Ground-state bootstrap of four planar rotors with cosine coupling

The angles φⱼ have period 2π, and nⱼ = −i ∂/∂φⱼ has no cut-off. H = n₁² + 2n₂² + n₃² + n₄² + V, with
  V = −cos φ₁ − 2 cos φ₄ + 4 cos(φ₁ + φ₂) − 2 cos(φ₂ + φ₃) + 2 cos(φ₂ − φ₄).
Bound the ground energy E₀ on both sides.

Bounds are rounded outwards (lower ones down, upper ones up). Gaps and growth factors come from the printed numbers.

The ground state is invariant under (φ₁, φ₂, φ₃, φ₄) → (−φ₁, −φ₂, −φ₃, −φ₄). For an angle θ, write i[H, θ] = 2κm with [θ, m] = i, and V′ = i[m, V]. The stationarity of m sin tθ is the recursion 2κt⟨m cos tθ m⟩ = ⟨V′ sin tθ⟩ − ½κt³⟨cos tθ⟩. For instance, at t = 1:
  θ = φ₁ + φ₂: κ = 3, m = (n₁ + 2n₂)/3, V′ = (sin φ₁ − 12 sin(φ₁ + φ₂) + 4 sin(φ₂ + φ₃) − 4 sin(φ₂ − φ₄))/3
    ⟨m cos θ m⟩ = (−12 + ⟨cos φ₂⟩ − 9⟨cos(φ₁ + φ₂)⟩ − 4⟨cos(φ₁ + φ₄)⟩ + 4⟨cos(φ₁ − φ₃)⟩ − ⟨cos(2φ₁ + φ₂)⟩ + 12⟨cos(2φ₁ + 2φ₂)⟩ − 4⟨cos(φ₁ + 2φ₂ + φ₃)⟩ + 4⟨cos(φ₁ + 2φ₂ − φ₄)⟩)/36
  θ = φ₁: κ = 1, m = n₁, V′ = sin φ₁ − 4 sin(φ₁ + φ₂)
    ⟨m cos θ m⟩ = 0.25 − 0.25⟨cos φ₁⟩ − ⟨cos φ₂⟩ − 0.25⟨cos 2φ₁⟩ + ⟨cos(2φ₁ + φ₂)⟩
  θ = φ₂ + φ₃: κ = 3, m = (2n₂ + n₃)/3, V′ = (−8 sin(φ₁ + φ₂) + 6 sin(φ₂ + φ₃) − 4 sin(φ₂ − φ₄))/3
    ⟨m cos θ m⟩ = (6 − 8⟨cos(φ₁ − φ₃)⟩ − 9⟨cos(φ₂ + φ₃)⟩ − 4⟨cos(φ₃ + φ₄)⟩ + 8⟨cos(φ₁ + 2φ₂ + φ₃)⟩ − 6⟨cos(2φ₂ + 2φ₃)⟩ + 4⟨cos(2φ₂ + φ₃ − φ₄)⟩)/36

For a real periodic F, H is the local energy ε = (H exp F)/exp F plus a positive form in the operators ∂ⱼ − ∂ⱼF. Take
  F = 0.6 cos φ₁ + 0.7 cos φ₄ − 0.5 cos(φ₁ + φ₂) + 0.3 cos(φ₂ + φ₃) − 0.3 cos(φ₂ − φ₄)
  ∂₁F = −0.6 sin φ₁ + 0.5 sin(φ₁ + φ₂)
  ∂₂F = 0.5 sin(φ₁ + φ₂) − 0.3 sin(φ₂ + φ₃) + 0.3 sin(φ₂ − φ₄)
  ∂₃F = −0.3 sin(φ₂ + φ₃)
  ∂₄F = −0.7 sin φ₄ − 0.3 sin(φ₂ − φ₄)
  ε = −1.07 − 0.4 cos φ₁ + 0.51 cos φ₂ − 1.3 cos φ₄ + 0.18 cos 2φ₁ + 2.5 cos(φ₁ + φ₂) − 0.3 cos(φ₁ + φ₄) + 0.3 cos(φ₁ − φ₃) − 1.1 cos(φ₂ + φ₃) + 1.1 cos(φ₂ − φ₄) + 0.18 cos(φ₃ + φ₄) + 0.245 cos 2φ₄ − 0.3 cos(2φ₁ + φ₂) − 0.21 cos(φ₂ − 2φ₄) + 0.375 cos(2φ₁ + 2φ₂) − 0.3 cos(φ₁ + 2φ₂ + φ₃) + 0.3 cos(φ₁ + 2φ₂ − φ₄) + 0.135 cos(2φ₂ + 2φ₃) − 0.18 cos(2φ₂ + φ₃ − φ₄) + 0.135 cos(2φ₂ − 2φ₄)
A sum of squares proves ε ≥ −7, so E₀ ≥ −7.

At level L, an operator O combines products of up to L of V's exponentials, and of up to L − 1 with one nⱼ. Every state has ⟨O†O⟩ ≥ 0, and the ground state is stationary and has ⟨O†[H, O]⟩ ≥ 0 too. The least and greatest ⟨H⟩ that they allow bound E₀, by exactly checked semidefinite duals. The gap is from the lower bound to the best trial energy, relative to the energy gained from V, −E₀ ≈ 5.21.

L | operators | lower, from ⟨O†O⟩ alone | lower | upper | gap | seconds
1 | 15 | −5.96 | −5.77 | none | 0.11 | 0.1
2 | 99 | −5.286 | −5.244 | −1.41 | 0.0063 | 110

Trial states give E₀ ≤ −4.80 (a product state) and E₀ ≤ −5.211 (all |nⱼ| ≤ 6). With constraints left out at level 2:

restriction | lower | distance from the best trial energy grows by
⟨O†[H, O]⟩ ≥ 0 only at level 1, stationarity kept | −5.279 | ×2.1
no new operator uses φ₁ | −5.261 | ×1.5
no new operator uses φ₂ + φ₃ | −5.37 | ×4.8

The constraints bound other means too. The last two columns are uncertified.

mean of | certified at level 2, with ⟨H⟩ ≤ the trial energy | an optimum of ⟨O†O⟩ ≥ 0 at level 1 | product state
cos(φ₁ + φ₂) | [−0.730, −0.707] | −0.73 | −0.66
cos(φ₂ + φ₃) | [0.570, 0.643] | 0.64 | 0.57

Second-order perturbation theory gives −6.50, which is provably too low. The harmonic approximation min V + ½Σω, with min V ≈ −11 and ω ≈ 1.10, 2.40, 2.92, 6.20, gives −4.69, which is provably too high.